Two-electron density-matrix bounds for HBB, (3e, 4o)

The model geometry is Cs, with these bond lengths in Å: B1–B2 1.65; B2–H 1.20. Angle: H–B2–B1 146°. H is the Coulomb Hamiltonian of 3 electrons in the 4 natural orbitals of a ²A″ CASSCF/cc-pVDZ solution, with 4 inner orbitals (4 a′) kept full. This finite model is defined by its integrals in double precision, and its lower bounds say nothing about the continuum.

Orbitals (Cs labels; main atomic weights):
1 (a′): nonbonding; B1 2p 40%, B1 2s 31%
2 (a″): π(B1–B2); B1 2p 57%, B2 2p 43%
3 (a′): nonbonding; B2 2p 56%, B1 2p 31%
4 (a″): π*(B1–B2); B2 2p 54%, B1 2p 43%

The determinant Φ with occupations |2100⟩ and unpaired spins up lies at −49.7035 hartree. E is H's lowest doublet eigenvalue, in millihartree (mEh) from there, and −E will be called the correlation energy. How closely does each positivity condition bound E, and what does it forbid?

Energy bounds are rounded outwards (lower ones down, upper ones up). The gaps and percentages that follow come from the printed numbers, and are rounded up where marked ≤ and down where marked ≥.

⟨H⟩ is linear in the one- and two-electron density matrices (the moments), so its minimum under conditions that every state obeys is a lower bound, here certified in interval arithmetic. The minimizing moments are called the optimum. With annihilators a, occupations n = a†a and their total N, ⟨B†B⟩ ≥ 0 for any linear combination B of monomials aa (D), a†a† (Q) or a†a (G). For aaa (T1) or a†aa (T2), the three-electron terms cancel in ⟨B†B + BB†⟩ ≥ 0. With S_z = S = 1/2, the sum rules are ⟨X(N↑ − 2)⟩ = ⟨X(N↓ − 1)⟩ = ⟨XS₊⟩ = 0 for X = 1 or a†a. They fix 1 ↑↑, 2 ↑↓ and 0 ↓↓ electron pairs, and 1, 6 and 3 hole pairs. The 110 distinct moments fill blocks of these sizes.
operators | A′ | A″
D, Q, ΔS_z = 0 | 8 | 8
D, Q, ΔS_z = ±1 | 2 | 4
G, ΔS_z = 0 | 16 | 16
G, ΔS_z = ±1 | 8 | 8
T1, ΔS_z = ±1/2 | 12 | 12
T1, ΔS_z = ±3/2 | 2 | 2
T2, ΔS_z = ±1/2 | 44 | 44
T2, ΔS_z = ±3/2 | 12 | 12

H couples Φ by V = 112 mEh to a function with occupations |0120⟩ that lies Δ = 271 above it, so those two alone reach about Δ/2 − √(V² + Δ²/4) = −40. Full CI (10 ²A″ functions) gives a state Ψ with the leading weights |2100⟩ 0.859, |0120⟩ 0.086, |1011⟩ 0.032, |1110⟩ 0.0072, |0102⟩ 0.0060, |0021⟩ 0.0044 and occupations 1.761, 0.965, 0.221, 0.053. Ψ proves E ≤ −59.4850 and is numerically exact, so a lower bound's gap to that is its own slack. Among cheaper upper bounds, CISD (9 functions) gives −57.4, with excitations counted by orbital occupations.

In the ladder, Pauli caps each spin orbital at one electron. An eigenvalue is the least value of a condition's mean square over B with coefficients of norm 1, and the last column has those below −10⁻⁵ of the next two conditions, at each optimum.
conditions | E ≥ | gap | gap over −E | seconds | eigenvalues
D | −153.0 | 93.515 | 157% | 0.02 | Q −0.42, G −0.53
D+Pauli | −153.0 | 93.515 | 157% | 0.02 | Q −0.42, G −0.53
DQ | −118.0 | 58.515 | 98% | 0.02 | G −0.31, T1 −0.31
DG | −60.945 | 1.460 | 2.5% | 0.04 | T1 −0.011
DQG | −60.945 | 1.460 | 2.5% | 0.05 | T1 −0.011, T2 −0.015
DQG+T1 | −59.4864 | 0.0014 | 0.0024% | 0.09 | T2 −0.00022
DQG+T2 | −59.4851 | 0.0001 | ≤ 0.00017% | 0.2 | –
DQG+T1+T2 | −59.4851 | 0.0001 | ≤ 0.00017% | 0.3 | –

The D+Pauli optimum violates Q, for example on orbitals 1, 3 [nonbonding]. Take B₁ = a†₃↑a†₃↓ and B₂ = a†₁↑a†₁↓.
rounded mean of | Ψ | D+Pauli
B₁†B₁ = (1−n₃↑)(1−n₃↓) = 1 − n₃↑ − n₃↓ + n₃↑n₃↓ | 0.870 | 0.566
B₂†B₂ = (1−n₁↑)(1−n₁↓) = 1 − n₁↑ − n₁↓ + n₁↑n₁↓ | 0.100 | 0.156
B₁†B₂ = a₃↓a₃↑a†₁↑a†₁↓ = a†₁↑a†₁↓a₃↓a₃↑ | −0.270 | −0.545
In the last column the cross term's size exceeds the Cauchy–Schwarz limit √(0.566×0.156) = 0.297. For B = B₁ + B₂, ⟨B†B⟩ = 0.566 + 0.156 − 2×0.545 = −0.368, against 0.430 in Ψ. In all, Q closes 37% of the D+Pauli gap. Imposing this 2×2 block alone gives E ≥ −143.7, or 27% of the gain from Q. All of Q on these 2 orbitals gives E ≥ −120.8, or 92% of that gain.

The DQ optimum violates G, for example on orbitals 1 [nonbonding], 2 [π(B1–B2)], 3 [nonbonding] and 4 [π*(B1–B2)]. Take B₁ = a†₄↑a₂↑, B₂ = a†₃↓a₁↓ and B₃ = a†₁↑a₃↑.
rounded mean of | Ψ | DQ
B₁†B₁ = n₂↑(1−n₄↑) = n₂↑ − n₂↑n₄↑ | 0.948 | 0.816
B₂†B₂ = n₁↓(1−n₃↓) = n₁↓ − n₁↓n₃↓ | 0.867 | 0.797
B₃†B₃ = (1−n₁↑)n₃↑ = n₃↑ − n₁↑n₃↑ | 0.097 | 0.163
B₁†B₂ = a†₂↑a₄↑a†₃↓a₁↓ = −a†₂↑a†₃↓a₄↑a₁↓ | −0.024 | −0.003
B₁†B₃ = a†₂↑a₄↑a†₁↑a₃↑ = a†₁↑a†₂↑a₄↑a₃↑ | 0.067 | 0.358
B₂†B₃ = a†₁↓a₃↓a†₁↑a₃↑ = a†₁↑a†₁↓a₃↓a₃↑ | −0.270 | −0.377
For B = B₁ − B₂ − 2B₃, the last column gives ⟨B†B⟩ = 0.816 + 0.797 + 4×0.163 + 2×0.003 − 4×0.358 − 4×0.377 = −0.669, against 0.903 in Ψ. In all, G closes 98% of the DQ gap. Imposing this 3×3 block alone gives E ≥ −110.0, or 14% of the gain from G.

Q adds next to nothing to DG.

The DQG optimum violates T1, for example on orbitals 1 [nonbonding], 2 [π(B1–B2)], 3 [nonbonding] and 4 [π*(B1–B2)]. Take B₁ = a₄↑a₃↓a₃↑ and B₂ = a₃↑a₂↑a₁↓ (braces are anticommutators).
rounded mean of | Ψ | DQG
{B₁†, B₁} = n₃↑n₃↓n₄↑ + (1−n₃↑)(1−n₃↓)(1−n₄↑) = 1 − n₃↑ − n₃↓ − n₄↑ + n₃↑n₃↓ + n₃↑n₄↑ + n₃↓n₄↑ | 0.8637 | 0.8675
{B₂†, B₂} = n₁↓n₂↑n₃↑ + (1−n₁↓)(1−n₂↑)(1−n₃↑) | 0.0217 | 0.0250
{B₁†, B₂} = [n₃↑ + (1−n₃↑)]a†₃↓a†₄↑a₂↑a₁↓ = a†₃↓a†₄↑a₂↑a₁↓ | 0.1367 | 0.1564
In the last column the cross term's size exceeds the Cauchy–Schwarz limit √(0.8675×0.0250) = 0.1473. For B = B₁ − 5B₂, ⟨B†B + BB†⟩ = 0.8675 + 25×0.0250 − 10×0.1564 = −0.0715, against 0.0392 in Ψ. In all, T1 closes 99.9% of the DQG gap. Imposing this 2×2 block alone gives E ≥ −60.853, or 6.3% of the gain from T1.

T2 closes 99.99% of the DQG gap. Its eigenvalue −0.015 at that optimum belongs to B = 0.36 a†₂↑a₁↓a₁↑ − 0.32 a†₄↑a₃↑a₁↓ − 0.32 a†₃↑a₄↑a₁↓ + 0.32 a†₄↑a₃↓a₁↑ − 0.29 a†₁↑a₂↑a₁↓ + …

The optima's moments, here and above, are uncertified. In this selection, n with no arrow counts both spins, and S is an orbital's spin.
rounded mean of | Ψ | DQG+T1+T2 | DQG+T1 | DQG | DQ
n₁ | 1.761 | 1.761 | 1.761 | 1.756 | 1.634
n₂ | 0.965 | 0.965 | 0.965 | 0.957 | 0.844
n₃ | 0.221 | 0.221 | 0.220 | 0.225 | 0.354
n₄ | 0.053 | 0.053 | 0.053 | 0.062 | 0.168
a†₃↑a†₃↓a₁↓a₁↑ | −0.270 | −0.270 | −0.270 | −0.273 | −0.377
a†₄↑a†₄↓a₁↓a₁↑ | −0.071 | −0.071 | −0.072 | −0.071 | −0.080
a†₄↑a†₄↓a₃↓a₃↑ | 0.023 | 0.023 | 0.023 | 0.022 | 0.036
S₁·S₃ | −0.016 | −0.016 | −0.016 | −0.018 | −0.003
S₃·S₄ | −0.015 | −0.015 | −0.015 | −0.015 | 0.012

So −59.4851 ≤ E ≤ −59.4850. CISD provably holds at least 57.4/60.945 ≥ 94.1% of the correlation energy by DQG, and 57.4/59.4851 ≥ 96.4% by DQG+T1+T2.